Closed-form bounds for a C₂₃H₁₇ radical with four hexagons in the Hubbard model

The molecule is C₂₃H₁₇, with the SMILES [CH2]c1cccc2c1ccc1c(C=Cc3ccccc3)cccc12. Its 23 carbons, numbered in that order, have one π orbital each, and the 26 bonds are 1–2–…–19, 20–21–22–23, 2–7, 6–23, 10–23, 11–20 and 14–19. The Hamiltonian is H = −t Σ hᵢⱼ + U Σ nᵢ↑nᵢ↓, where hᵢⱼ = Σσ (c†ᵢσ cⱼσ + h.c.) hops along a bond. Here t = 1 and U = 2, so energies are in units of t.

We bracket E₀, the lowest energy of this finite lattice model with 23 π electrons, from the bond graph and its spectrum. Working figures are rounded, while bounds come from interval arithmetic.

Bounds are rounded outwards (lower ones down, upper ones up), and working figures to the nearest. Gaps and percentages come from the printed bounds, and a percentage after “at least” is rounded down.

The graph is bipartite, with the 12 atoms 1, 3, 5, 7, 9, 11, 13, 15, 17, 19, 21 and 23 on one sublattice and 11 on the other, so by Lieb's theorem the ground state has spin 1/2. Its adjacency matrix A has one zero eigenvalue, and the others are ±x, where y = x² solves y¹¹ − 26y¹⁰ + 289y⁹ − … − 223 = 0. So x = 2.4848, 2.1788, 2.0579, 1.5943, 1.5151, 1.3571, 1.2005, 1, 0.9052, 0.8378 and 0.4491. Dropping the repulsion gives E₀ ≥ −2Σx ≥ −31.162.

Langer and Mattis's bound splits H − 11.5 by spin, into two copies of Tσ + 0.5Σsᵢ(nᵢσ − ½), where Tσ is one spin's hopping and sᵢ = 2nᵢ,−σ − 1 = ±1 is conserved. With s the diagonal matrix of those signs, each is at least −½tr√(A² + 0.25 − 0.5(As + sA)). Changing sign on one sublattice reverses only the last term, so by concavity it can be dropped:
E₀ ≥ 11.5 − tr√(A² + 0.25) ≈ 11.5 − 2(2.5346 + 2.2354 + 2.1178 + 1.6709 + 1.5955 + 1.4463 + 1.3005 + 1.1180 + 1.0341 + 0.9757 + 0.6721) − 0.5 = −22.4018, and the certified bound is E₀ ≥ −22.402.

Counting closed walks avoids the eigenvalues. From tr A² = 52, Jensen's inequality gives E₀ ≥ 11.5 − 23√(52/23 + 0.25) ≥ −24.946. The graph has 26 bonds, 36 two-bond paths, 50 three-bond paths, seven three-armed stars and four 6-cycles, so tr A⁴ = 2×26 + 4×36 = 196 and tr A⁶ = 2×26 + 12×36 + 6×50 + 12×7 + 12×4 = 916. The Gauss rule with these moments of y = x² has nodes at the roots of 451y² − 2719y + 2304, 1.020 and 5.009, with weights 15.845 and 7.155. It can only overestimate √(y + 0.25), whose fourth derivative is negative, so E₀ ≥ −22.765, which recovers 86% of the 2.544 that Jensen lost.

For upper bounds, let the two spins fill the negative levels of −A with opposite staggered potentials ±Δ. At Δ = 0.2, with ω = √(x² + Δ²), each eigenvalue ±x contributes −x²/ω to the hopping energy and Δ/ω to the total staggered moment.

x | eigenvalues | ω | x²/ω | Δ/ω
2.4848 | 2 | 2.4928 | 2.4768 | 0.0802
2.1788 | 2 | 2.1880 | 2.1696 | 0.0914
2.0579 | 2 | 2.0676 | 2.0482 | 0.0967
1.5943 | 2 | 1.6068 | 1.5819 | 0.1245
1.5151 | 2 | 1.5282 | 1.5021 | 0.1309
1.3571 | 2 | 1.3718 | 1.3426 | 0.1458
1.2005 | 2 | 1.2170 | 1.1842 | 0.1643
1.0000 | 2 | 1.0198 | 0.9806 | 0.1961
0.9052 | 2 | 0.9270 | 0.8839 | 0.2157
0.8378 | 2 | 0.8613 | 0.8149 | 0.2322
0.4491 | 2 | 0.4916 | 0.4103 | 0.4068
0.0000 | 1 | 0.2000 | 0.0000 | 1.0000

The hopping energy is −30.7902, and the moment per atom is m = 0.20736. Each atom's double occupancy is (1 − mᵢ²)/4, and uneven moments only lower the total, so this spin-density wave's repulsion is at most 11.5(1 − m²) ≈ 11.0055, and E₀ ≤ −19.784. A self-consistent unrestricted determinant reaches −19.903, with |n↑ − n↓| = 0.71 (1), 0.31 (3), 0.29 (5), 0.21 (2), 0.20 (4, 9, 13), 0.18 (12), 0.17 (7, 8), 0.15 (20, 22), 0.14 (6), 0.12 (11, 21), 0.11 (23), 0.10 (10), 0.09 (15, 19), 0.08 (17) and 0.06 (14, 16, 18) on the atoms in brackets.

A product of singlets puts the six-electron ground state on the hexagons {2, 3, 4, 5, 6, 7}, {10, 11, 20, 21, 22, 23} and {14, 15, 16, 17, 18, 19} (at most −5.4094 each) and the two-electron one on 8–9 and 12–13 (1 − √5 = −1.2361 each), and leaves one electron on atom 1. The other six bonds average to zero, so E₀ ≤ −18.700.

With the unrestricted determinant, −22.402 ≤ E₀ ≤ −19.903, a gap of 13% of that state's binding energy from separate atoms. A matrix-product state of bond dimension 200 reaches −21.324, so at least 56% of that gap is on the upper side. The ground state is also a trial state at any other U′, with energy E₀ + (U′ − 2)D, where D = Σ⟨nᵢ↑nᵢ↓⟩. Langer and Mattis's bound is −28.563 at U′ = 0.5 and −16.947 at U′ = 4, so (−16.947 + 21.324)/2 ≤ D ≤ (−21.324 + 28.563)/1.5. The mean double occupancy D/23 therefore lies between 0.095 and 0.210.